Free energy of a mixed-spin Heisenberg cluster of seven sites

Quantum spins a, c, d, f, g of size 1/2 and b, e of size 2 have H = ΣJ S·S′ = a·b + a·e + b·c + b·e + c·d + e·f + f·g. With ħ and Boltzmann's constant 1, bound F = −T ln Z at T = 3.

Bounds are rounded outwards (lower ones down, upper ones up), and the gaps between them come from the printed numbers.

There are 2⁵ × 5² = 800 states. With X = S(S + 1) = 3/4 and 6, the means mₙ of Hⁿ over them are m₁ = 0, m₂ = ΣJ²XX′/3 = (4×(3/4)×6 + 6² + 2×(3/4)²)/3 = 147/8 and, with one triangle, abe, m₃ = (2/3)ΣΠ(JX) − ΣJ³XX′/6 = (2/3)(27) − (441/8)/6 = 141/16. Exact integer traces give the next ones as 29943/40, 22473/32, 25302369/640, 58160487/1280.

Adding angular momenta, (a·b + a·e + b·e) ≥ −6, c·(b + d) ≥ −7/4 and f·(e + g) ≥ −7/4, so H ≥ −19/2. Parallel spins give the ceiling 17/2.

Z/800 is the mean over the spectrum of φ(x) = exp(−(1/3)x), whose derivatives alternate in sign. A Gauss, Radau or Lobatto rule replaces the spectrum by a few weighted nodes with the same first K moments. It fixes none, one or both of those two ends as nodes, and the others are the roots of an orthogonal polynomial. By Hermite's remainder it overestimates Z if it has a node at −19/2, and otherwise underestimates it.
K = 2: Radau gives (147/869) φ(−19/2) + (722/869) φ(147/76) ≈ 4.014 + 0.436, so F ≥ −24.533.
   Radau gives (578/725) φ(−147/68) + (147/725) φ(17/2) ≈ 1.639 + 0.012, so F ≤ −21.557.
K = 3: Lobatto gives 0.089915 φ(−19/2) + 0.7701 φ(−435/998) + 0.1400 φ(17/2) ≈ 2.1335 + 0.8905 + 0.0082, so F ≥ −23.382.
   Gauss, from the roots of 392x² − 188x − 7203, gives 0.5279 φ(−4.054) + 0.4721 φ(4.533) ≈ 2.039 + 0.104, so F ≤ −22.340.
K = 4: Radau, from the roots of 599220x² − 1935904x − 7822077, gives 0.04932 φ(−19/2) + 0.61016 φ(−2.3423) + 0.3405 φ(5.573) ≈ 1.1703 + 1.3321 + 0.0531, so F ≥ −22.869.
   Radau, from the roots of 390420x² + 1287752x − 3985377, gives 0.35329 φ(−5.2447) + 0.5560 φ(1.946) + 0.09067 φ(17/2) ≈ 2.0295 + 0.2906 + 0.0053, so F ≤ −22.585.
K = 5: Lobatto, from the roots of x² + 0.59147x − 11.388, gives 0.03012 φ(−19/2) + 0.4583 φ(−3.683) + 0.4390 φ(3.092) + 0.07256 φ(17/2) ≈ 0.715 + 1.564 + 0.157 + 0.004, so F ≥ −22.730.
   Gauss, from the roots of x³ − 0.4459x² − 40.52x − 0.6195, gives 0.23425 φ(−6.139) + 0.5466 φ(−0.01529) + 0.21915 φ(6.600) ≈ 1.8130 + 0.5494 + 0.0243, so F ≤ −22.663.
K = 6: Radau, from the roots of x³ − 3.6974x² − 30.020x + 41.826, gives 0.020025 φ(−19/2) + 0.34096 φ(−4.6633) + 0.47226 φ(1.2638) + 0.16675 φ(7.0970) ≈ 0.475 + 1.614 + 0.310 + 0.016, so F ≥ −22.699.
   Radau, from the roots of x³ + 4.1454x² − 25.381x − 47.487, gives 0.15420 φ(−6.8409) + 0.4781 φ(−1.612) + 0.3100 φ(4.307) + 0.05765 φ(17/2) ≈ 1.5080 + 0.8182 + 0.0738 + 0.0034, so F ≤ −22.684.

Twenty traces took 0.2 s. Gaps are relative to −T ln 800 − F, which is 2.64 at the last row's midpoint.
K | F ≥ | F ≤ | gap
6 | −22.699 | −22.684 | 0.57%
7 | −22.6916 | −22.6890 | 0.098%
8 | −22.69033 | −22.68992 | 0.016%
9 | −22.690128 | −22.690067 | 0.0023%
10 | −22.6900995 | −22.6900913 | 0.00031%
11 | −22.69009527 | −22.69009428 | 3.8×10⁻⁵%
For the lower bound at K = 6, the bond-by-bond floor −27/2 gives −22.713, and the floor −9.11 from a certified diagonalization gives −22.697.

The susceptibility has χT = tr M²e^(−H/T)/Z, with M = ΣSᶻ. The same rules bound that trace, on the spectrum weighted by M², and it is divided by the opposite bound on Z. The mean of M² over all states is ΣX/3 = 21/4, that of M²H is (2/9)ΣJXX′ = 49/4, and higher powers of H give 3595/32, 179861/320, 822049/160, 20548751/640. With K = 12:
T | F ≥ | F ≤ | χT ≥ | χT ≤
12 | −80.965 | −80.964 | 4.297 | 4.298
6 | −41.556 | −41.555 | 3.514 | 3.515
3 | −22.691 | −22.690 | 2.454 | 2.455
3/2 | −14.303 | −14.302 | 1.500 | 1.502
3/4 | −11.01 | −10.98 | 0.88 | 0.95